Uncertainty principles compared for a Coulomb-plus-cubic potential in two dimensions

(a) A particle in two dimensions has H = −∇² + V with V = 4r³ − 2/r (ħ²/2m = 1). E₀ is its lowest energy. Find which inequalities for the kinetic energy T bound E₀, and how well.
(b) E₀ is its lowest energy with angular momentum ℓ = 1. The rest is as in (a).
(c) E₀ is its lowest energy with angular momentum ℓ = 2. The rest is as in (a).

Bounds are rounded outwards (lower ones down, upper ones up). Gaps and percentages come from the rounded numbers as printed.

(a) The ground state has no node, so work among radial states. Here ∇²ψ = ψ″ + ψ′/r, with weight r.

The radial field r^q has divergence (q + 1)r^(q − 1), so Cauchy–Schwarz gives 4T⟨r^(2q)⟩ ≥ (q + 1)²⟨r^(q − 1)⟩². The power means ⟨r^k⟩^(1/k) grow with k.

Hardy, q = −1. The constant vanishes in two dimensions, and V itself is unbounded below.

Coulomb, q = 0. With s = 1/⟨1/r⟩, T ≥ 1/(4s²), while ⟨r³⟩ ≥ s³ and ⟨1/r⟩ = 1/s. So ⟨H⟩ ≥ F = 4s³ − 2/s + 1/(4s²), and
  s²(F + 4) = 4s⁵ + 4s² − 2s + 1/4 = 4(s − 1/4)² + 4s⁵ ≥ 0
gives E₀ ≥ −4.

Heisenberg, q = 1. With s = √⟨r²⟩, T ≥ 1/s². But ⟨1/r⟩ ≥ 1/s points the wrong way for −2/r, so the minimum of 4s³ − 2/s + 1/s², about 0.3040, is not shown to be a bound. Numerically it lies above E₀.

Sharing T. A share α holds off the attraction, as αT − 2⟨1/r⟩ ≥ −4/α by q = 0, and the rest uses q = 1, with s = √⟨r²⟩ and T ≥ 1/s². The best share is near 0.89. For α = 7/8 the rest is at least F = 4s³ + 1/(8s²), and
  s²(F − 24/25) = 4s⁵ − 24s²/25 + 1/8 = s(s − 9/20)²(4s² + 18s/5 + 243/100) + (249/500)(s − 1/2)² + 237s/40000 + 1/2000 ≥ 0
gives E₀ ≥ −32/7 + 24/25 = −632/175 > −3.62.

Upper bound. The mean energy of any trial state is at least E₀. The state ψ = e^(−ar) has ⟨rⁿ⁺¹⟩/⟨rⁿ⟩ = (n + 2)/(2a), and kinetic energy a². So ⟨H⟩ = a² + 12/a³ − 4a, which has a minimum near a = 2.48, and a = 5/2 gives E₀ ≤ 25/4 + 96/125 − 10 = −1491/500 < −2.98.

A more flexible state does better. Take ψ = (1 + 7r/4)φ with φ = e^(−7r/2), so that ψ′/φ = −49r/8 − 7/4. Averaging over the normalized φ², ⟨rⁿ⁺¹⟩/⟨rⁿ⟩ = (n + 2)/7, so ⟨1/r⟩ = 7, ⟨r⟩ = 2/7, ⟨r²⟩ = 6/49, ⟨r³⟩ = 24/343, ⟨r⁴⟩ = 120/2401 and ⟨r⁵⟩ = 720/16807. Then
  norm = ⟨49r²/16 + 7r/2 + 1⟩ = 3/8 + 1 + 1 = 19/8
  kinetic = ⟨2401r²/64 + 343r/16 + 49/16⟩ = 147/32 + 49/8 + 49/16 = 441/32
  potential = ⟨49r⁵/4 + 14r⁴ + 4r³ − 49r/8 − 7 − 2/r⟩ = 180/343 + 240/343 + 96/343 − 7/4 − 7 − 14 = −29149/1372
and E₀ ≤ (441/32 − 29149/1372)/(19/8) < −3.14.

So −3.62 ≤ E₀ ≤ −3.14, a gap of 8.6% of the kinetic energy (5.55). Numerically (uncertified) E₀ ≈ −3.191. On the same scale the lower bounds −4.00 and −3.62 miss it by 15% and 7.7%, and the upper bounds −2.98 and −3.14 by 3.8% and 0.92%.

(b) Writing ψ = re^(iθ)f(r) makes f a radial function in 4 dimensions, with ∇²f = f″ + 3f′/r and weight r³.

The radial field r^q has divergence (q + 3)r^(q − 1), so Cauchy–Schwarz gives 4T⟨r^(2q)⟩ ≥ (q + 3)²⟨r^(q − 1)⟩².

Hardy, q = −1. T ≥ ⟨1/r²⟩, so H ≥ U = 4r³ − 2/r + 1/r², and
  r²(U − 7/25) = 4r⁵ − 7r²/25 − 2r + 1 = (r − 3/5)²(4r³ + 24r²/5 + 108r/25 + 197/125) + (8/5)(r − 13/25)² ≥ 0
gives E₀ ≥ 7/25 = 0.28.

Coulomb, q = 0. With s = 1/⟨1/r⟩, T ≥ 9/(4s²), while ⟨r³⟩ ≥ s³ and ⟨1/r⟩ = 1/s. So ⟨H⟩ ≥ F = 4s³ − 2/s + 9/(4s²), and
  s²(F − 3) = 4s⁵ − 3s² − 2s + 9/4 = (s − 3/4)²(4s³ + 6s² + 27s/4 + 599/192) + (121/192)(s − 39/44)² ≥ 0
gives E₀ ≥ 3.

Heisenberg, q = 1. With s = √⟨r²⟩, T ≥ 4/s². But ⟨1/r⟩ ≥ 1/s points the wrong way for −2/r, so the minimum of 4s³ − 2/s + 4/s², about 5.618, is not shown to be a bound. Numerically it lies above E₀.

Sharing T. A share α holds off the attraction, as αT − 2⟨1/r⟩ ≥ −4/(9α) by q = 0, and the rest uses q = 1, with s = √⟨r²⟩ and T ≥ 4/s². The best share is near 0.29. For α = 1/4 the rest is at least F = 4s³ + 3/s², and
  s²(F − 197/30) = 4s⁵ − 197s²/30 + 3 = s(s − 7/8)²(4s² + 7s + 147/16) + (1993/480)(s − 17/20)² + 1871s/76800 + 23/192000 ≥ 0
gives E₀ ≥ −16/9 + 197/30 = 431/90 > 4.788.

Upper bound. The state f = e^(−a²r²/2) has ⟨rⁿ⁺²⟩/⟨rⁿ⟩ = (n + 4)/(2a²) and ⟨r⟩ = 3√π/(4a), and kinetic energy 2a². So ⟨H⟩ = 2a² + 15√π/(2a³) − √π·a, which has a minimum near a = 1.68, and a = 5/3 gives E₀ ≤ 50/9 + 81√π/50 − 5√π/3 = 50/9 − 7√π/150 < 5.473.

So 4.788 ≤ E₀ ≤ 5.473, a gap of 12% of the kinetic energy (5.69). Numerically (uncertified) E₀ ≈ 5.4582. On the same scale the lower bounds 0.280, 3.000 and 4.788 miss it by 91%, 43% and 12%, and the upper by 0.26%.

(c) Writing ψ = r²e^(2iθ)f(r) makes f a radial function in 6 dimensions, with ∇²f = f″ + 5f′/r and weight r⁵.

The radial field r^q has divergence (q + 5)r^(q − 1), so Cauchy–Schwarz gives 4T⟨r^(2q)⟩ ≥ (q + 5)²⟨r^(q − 1)⟩².

Hardy, q = −1. T ≥ 4⟨1/r²⟩, so H ≥ U = 4r³ − 2/r + 4/r², and
  r²(U − 11/2) = 4r⁵ − 11r²/2 − 2r + 4 = (r − 7/8)²(4r³ + 7r² + 147r/16 + 167/32) + 101r/1024 + 9/2048 ≥ 0
gives E₀ ≥ 11/2 = 5.5.

Coulomb, q = 0. With s = 1/⟨1/r⟩, T ≥ 25/(4s²), while ⟨r³⟩ ≥ s³ and ⟨1/r⟩ = 1/s. So ⟨H⟩ ≥ F = 4s³ − 2/s + 25/(4s²), and
  s²(F − 65/8) = 4s⁵ − 65s²/8 − 2s + 25/4 = (s − 1)²(4s³ + 8s² + 12s + 7/4) + (49/8)(s − 6/7)² ≥ 0
gives E₀ ≥ 65/8 = 8.125.

Heisenberg, q = 1. With s = √⟨r²⟩, T ≥ 9/s². But ⟨1/r⟩ ≥ 1/s points the wrong way for −2/r, so the minimum of 4s³ − 2/s + 9/s², about 10.89, is not shown to be a bound.

Sharing T. A share α holds off the attraction, as αT − 2⟨1/r⟩ ≥ −4/(25α) by q = 0, and the rest uses q = 1, with s = √⟨r²⟩ and T ≥ 9/s². The best share is near 0.14. For α = 1/6 the rest is at least F = 4s³ + 15/(2s²), and
  s²(F − 91/8) = 4s⁵ − 91s²/8 + 15/2 = (s − 21/20)²(4s³ + 42s²/5 + 1323s/100 + 6147/1000) + (s − 17/20)² + 181s/8000 + 173/400000 ≥ 0
gives E₀ ≥ −24/25 + 91/8 = 2083/200 = 10.415.

Upper bound. The state f = e^(−a²r²/2) has ⟨rⁿ⁺²⟩/⟨rⁿ⟩ = (n + 6)/(2a²) and ⟨r⟩ = 15√π/(16a), and kinetic energy 3a². So ⟨H⟩ = 3a² + 105√π/(8a³) − 3√π·a/4, which has a minimum near a = 1.68, and a = 5/3 gives E₀ ≤ 25/3 + 567√π/200 − 5√π/4 = 25/3 + 317√π/200 < 11.143.

So 10.415 ≤ E₀ ≤ 11.143, a gap of 8.6% of the kinetic energy (8.46). Numerically (uncertified) E₀ ≈ 11.1323. On the same scale the lower bounds 5.500, 8.125 and 10.415 miss it by 67%, 36% and 8.5%, and the upper by 0.13%.